Temple's bound with a proved gap for [5]radialene in the Hubbard model

The molecule is C₁₀H₁₀, with the SMILES C=C1C(=C)C(=C)C(=C)C1=C. Its 10 carbons, numbered in that order, have one π orbital each, and the 10 bonds are 1–2–3–4, 5–6, 7–8, 9–10, 2–9, 3–5, 5–7 and 7–9. The Hamiltonian is H = −t Σ hᵢⱼ + U Σ nᵢ↑nᵢ↓, where hᵢⱼ = Σσ (c†ᵢσ cⱼσ + h.c.) hops along a bond. Here t = 1 and U = 0.75, so energies are in units of t.

With 10 π electrons and total spin 0, this finite lattice model has 19,404 multiplets, with energies E₀ ≤ E₁ ≤ …. We bound E₀ from both sides, using only products of the Hamiltonian with vectors.

Bounds are rounded outwards: lower ones (including Temple's ρ) down, and upper ones (the mean energies) up. Differences and percentages come from the printed numbers.

Temple's inequality says that a state with mean energy m and variance σ² gives E₀ ≥ m − σ²/(ρ − m), provided that m < ρ ≤ E₁. It follows from ⟨(H − E₀)(H − ρ)⟩ ≥ 0. A Ritz value for E₁ is an upper bound, so it can't serve as ρ. But the repulsion is positive, so no level Eⱼ falls as U grows, and at U = 0 all are known. The Hückel levels are −2.4142, −1.3557 (twice), −0.4773 (twice), 0.4142, 0.7376 (twice) and 2.0953 (twice). Listing their occupations from the lowest up, the free singlets begin:

level | occupations | energy
E₀ | 22222 | −12.1604
E₁–E₂ | 222121, 222211 | −11.2689
E₃–E₆ | 2221201, 22212001, 2222101, … | −10.9455
E₇–E₈ | 212221, 221221 | −10.3905
E₉–E₁₁ | 222112, 222202, 222022 | −10.3774
E₁₂–E₁₅ | 2122201, 21222001, 2212201, … | −10.0671
E₁₆–E₂₃ | 2221111, 22211101, 2222011, … | −10.0540
E₂₄–E₃₃ | 22211011, 2221102, 22211002, … | −9.7306

The free E₁ gives ρ = −11.269, but at U = 0.75 the best trial state has m = −10.418530, which is above it. So start from E₂₄ ≥ −9.731 and raise U in steps, with the start and the steps planned from the numerical low spectrum up to the final U. Eⱼ ≥ x means that at most j levels lie below x, so finding i of them in a window under x leaves at most j − i below the window, there and at all larger U. Residuals verify each value to 10⁻⁴ (0.7 s in all, without the planning).

U | known | eigenvalues found below that | conclusion
0.1 | E₂₄ ≥ −9.731 | −9.7796, −9.7796, −9.7808, −9.7808, −9.7892, −9.7910, −9.7910, −9.7921, −9.8074, −9.8138, −9.8138, −9.8213 | E₁₂ ≥ −9.822
0.2 | E₁₂ ≥ −9.822 | −9.8621, −9.8658, −9.8658, −9.9122, −9.9122 | E₇ ≥ −9.913
0.4 | E₇ ≥ −9.913 | −9.9276, −9.9276, −9.93293, −9.93293 | E₃ ≥ −9.934
0.5 | E₃ ≥ −9.934 | −10.0076, −10.0076 | E₁ ≥ −10.008

So ρ = −10.008 is valid at U = 0.75, whereas such a chain from E₇ or E₁₂ is estimated to end near −10.50 or −10.25. The trial states are Lanczos vectors grown from the free ground singlet, which has Σ⟨nᵢ↑nᵢ↓⟩ = 5×0.246 + 5×0.254 = 2.500, and so m ≈ −12.1604 + 0.75×2.500. The tridiagonal matrix begins with −10.29, −5.43, −4.13, −1.84, −0.10 on its diagonal and 0.73, 2.18, 3.00, 4.03 beside it. Lehmann's bound is Temple's for the vector of the same Krylov space that makes it highest. Widths are shares of the 0.134 that m gains in all.

Lanczos steps | m ≥ E₀ | σ² | ρ − m | Temple | width | Lehmann | width
0 | −10.285 | 0.537 | 0.277 | −12.23 | 1451% | −12.23 | 1451%
1 | −10.393 | 0.101 | 0.385 | −10.66 | 199% | −10.62 | 169%
2 | −10.412 | 0.0314 | 0.404 | −10.490 | 58% | −10.468 | 42%
3 | −10.4166 | 0.0106 | 0.4086 | −10.443 | 20% | −10.434 | 13%
4 | −10.4180 | 0.00300 | 0.4100 | −10.4254 | 5.5% | −10.4231 | 3.8%
6 | −10.418469 | 0.000387 | 0.410469 | −10.41942 | 0.71% | −10.41906 | 0.44%
8 | −10.418524 | 0.000048 | 0.410524 | −10.41865 | 0.094% | −10.418598 | 0.055%
10 | −10.418530 | 0.0000038 | 0.410530 | −10.418540 | 0.0075% | −10.418537 | 0.0052%

Taking E₀ ≈ −10.418530, after one step the upper bound is off by 0.026 and Temple's by 0.24. The inequality allows the admixed states to sit at ρ, 0.411 above E₀, while their typical excitation energy σ²/(m − E₀) is 0.101/0.026 ≈ 3.9. The numerical E₁ ≈ −9.423 in place of ρ would narrow Temple's last bracket by a factor of 2.42. Temple's last bound is −10.418540, and Lehmann's best gives −10.418537 ≤ E₀ ≤ −10.418530. This singlet is nondegenerate, with the next at least 0.410530 higher.